Bounds from concavity in the t–J model on a two-dimensional net with 14-rings and six sites per cell at n = 11/12

Spin-½ electrons move on an infinite two-dimensional lattice with sites A, B, C, D, E and F in each cell, and the operators c are projected so that no site is doubly occupied. Each cell's bonds, with the far end's cell offset in brackets, are of three types:
  α: A–C, C–E, D–B(0,1), B–F(1,1)
  β: A–D, E–F
  γ: B–C
Coordination numbers are 2 for A, D, E and F, and 3 for B and C.

  H = Σ_bonds [−t T_ij + J(S_i·S_j − (1/4) n_i n_j)],

with T_ij = Σ_σ (c†_iσ c_jσ + h.c.), n_i = n_i↑ + n_i↓ and S_i the spin at i. Here t = 1 and J = 1. There are n = 11/12 electrons per site, or 11/2 per cell, and e is the ground-state energy per site. What do energy bounds at other values of J prove about w = ⟨∂H/∂J⟩ per site, in any ground state at J = 1?

Bounds on e and w are rounded outwards (lower ones down, upper ones up). Gaps come from the printed numbers.

Here w = (2/3)⟨S_i·S_j on α bonds⟩ − (1/6)⟨n_i n_j on α bonds⟩ + (1/3)⟨S_i·S_j on β bonds⟩ − (1/12)⟨n_i n_j on β bonds⟩ + (1/6)⟨S_i·S_j on γ bonds⟩ − (1/24)⟨n_i n_j on γ bonds⟩, averaged over equivalent terms. The ground state at J = 1 is a trial state at any other J, so e(J) ≤ e(1) + (J − 1)w. A lower bound at a larger J therefore limits w from below, and one at a smaller J from above.

Lower bounds come from Anderson's argument. In a symmetry-averaged state equivalent terms have equal means, so one cell of H − μ Σ n_i has the same mean as any cluster operator h with the same total coefficient for each type of term. That mean is at least the lowest level of h over all particle numbers. The equivalent sites are A ~ D ~ E ~ F and B ~ C. The coefficients are optimized on the sites A00 B00 C00 D00 E00, and then on A00 D00 A01 B01 C01 D01 E01 F01 E12 F12, in 2 s a point. Sites are named by position, so B10 is site B of cell (1,0). Upper bounds are from mean-field states or strips in matrix-product states of bond dimension up to 64. The gap between the two is given relative to the energy that the upper bound gains over uncorrelated sites, filled at random.

At J = 1, with sites numbered from 1 as listed, the coefficients on five sites, at μ = 0.68, round to
  h = −1.45 T_13 − 2.55 T_35 − 2 T_14 − T_23 + 2.79 S_1·S_3 + 1.21 S_3·S_5 + 2 S_1·S_4 + S_2·S_3 + 0.24 n_1 n_3 − 1.24 n_3 n_5 − 0.5 n_1 n_4 − 0.25 n_2 n_3 − 0.62 n_1 − 0.45 n_4 − 1.65 n_5 − 0.45 n_2 − 0.91 n_3.
With 0, 1, 2, … electrons the lowest levels are about 0.00, −4.35, −7.41, −8.54, −9.004, −9.009. The proved minimum gives e ≥ [−9.0086 + 0.68 × 5.5]/6 ≥ −0.879. A separate certificate, not shown, has less rounded coefficients, and its own minimum over all particle numbers gives −0.878.

At J = 2, the coefficients on five sites, at μ = −0.95, round to
  h = −2.56 T_13 − 1.44 T_35 − 2 T_14 − T_23 + 5.54 S_1·S_3 + 2.46 S_3·S_5 + 4 S_1·S_4 + 2 S_2·S_3 − 0.56 n_1 n_3 − 1.44 n_3 n_5 − n_1 n_4 − 0.5 n_2 n_3 + 2.16 n_1 + 0.92 n_4 + 0.72 n_5 + 0.07 n_2 + 1.83 n_3.
The levels are about 0.00, −1.92, −3.64, −3.93, −4.164, −4.158. The proved minimum gives e ≥ [−4.1638 − 0.95 × 5.5]/6 ≥ −1.565.

The table's other lower bounds, including all those on 10 sites, come from separate certificates that are not shown. Unless stated otherwise, what follows uses the better lower bound in each row.
J | lower bound, 5 sites | lower bound, 10 sites | upper bound | uncorrelated sites | gap
0 | −0.202 | −0.202 | – | – | –
0.25 | −0.369 | −0.360 | – | – | –
0.5 | −0.538 | −0.522 | −0.485 | −0.123 | 10%
0.75 | −0.708 | −0.685 | – | – | –
1 | −0.878 | −0.849 | −0.792 | −0.245 | 10%
1.5 | −1.220 | −1.180 | – | – | –
2 | −1.565 | −1.515 | −1.415 | −0.490 | 11%
3 | −2.273 | −2.191 | – | – | –
4 | −3.012 | −2.899 | – | – | –

The chords from J = 1 are:
  to 0: w ≤ (−0.792 + 0.202) ≤ −0.590
  to 0.25: w ≤ (−0.792 + 0.360)/0.75 ≤ −0.576
  to 0.5: w ≤ (−0.792 + 0.522)/0.5 ≤ −0.540
  to 0.75: w ≤ (−0.792 + 0.685)/0.25 ≤ −0.428
  to 1.5: w ≥ (−1.180 + 0.792)/0.5 ≥ −0.776
  to 2: w ≥ (−1.515 + 0.792) ≥ −0.723
  to 3: w ≥ (−2.191 + 0.792)/2 ≥ −0.700
  to 4: w ≥ (−2.899 + 0.792)/3 ≥ −0.703
So −0.700 ≤ w ≤ −0.590, from J = 3 and 0. The trial state has −0.619 (uncertified). With five sites the range is −0.740 to −0.590. The short chord to 1.5 is not the best, and over so small a step the gap 0.057 amounts to 0.11 in w.

At J = 0.5 the best chords go to 3 and 0: w ≥ (−2.191 + 0.485)/2.5 ≥ −0.683 and w ≤ (−0.485 + 0.202)/0.5 ≤ −0.566, against −0.609 in the trial state.
At J = 2 the best chords go to 4 and 0: w ≥ (−2.899 + 1.415)/2 ≥ −0.742 and w ≤ (−1.415 + 0.202)/2 ≤ −0.606, against −0.628 in the trial state.
These two ranges overlap, so they do not prove that w changes at all. Concavity also fills in the table: e(1.25) is at least the average of −0.849 and −1.180, so at least −1.015, and at most −0.792 + 0.25 × (−0.590) ≤ −0.939.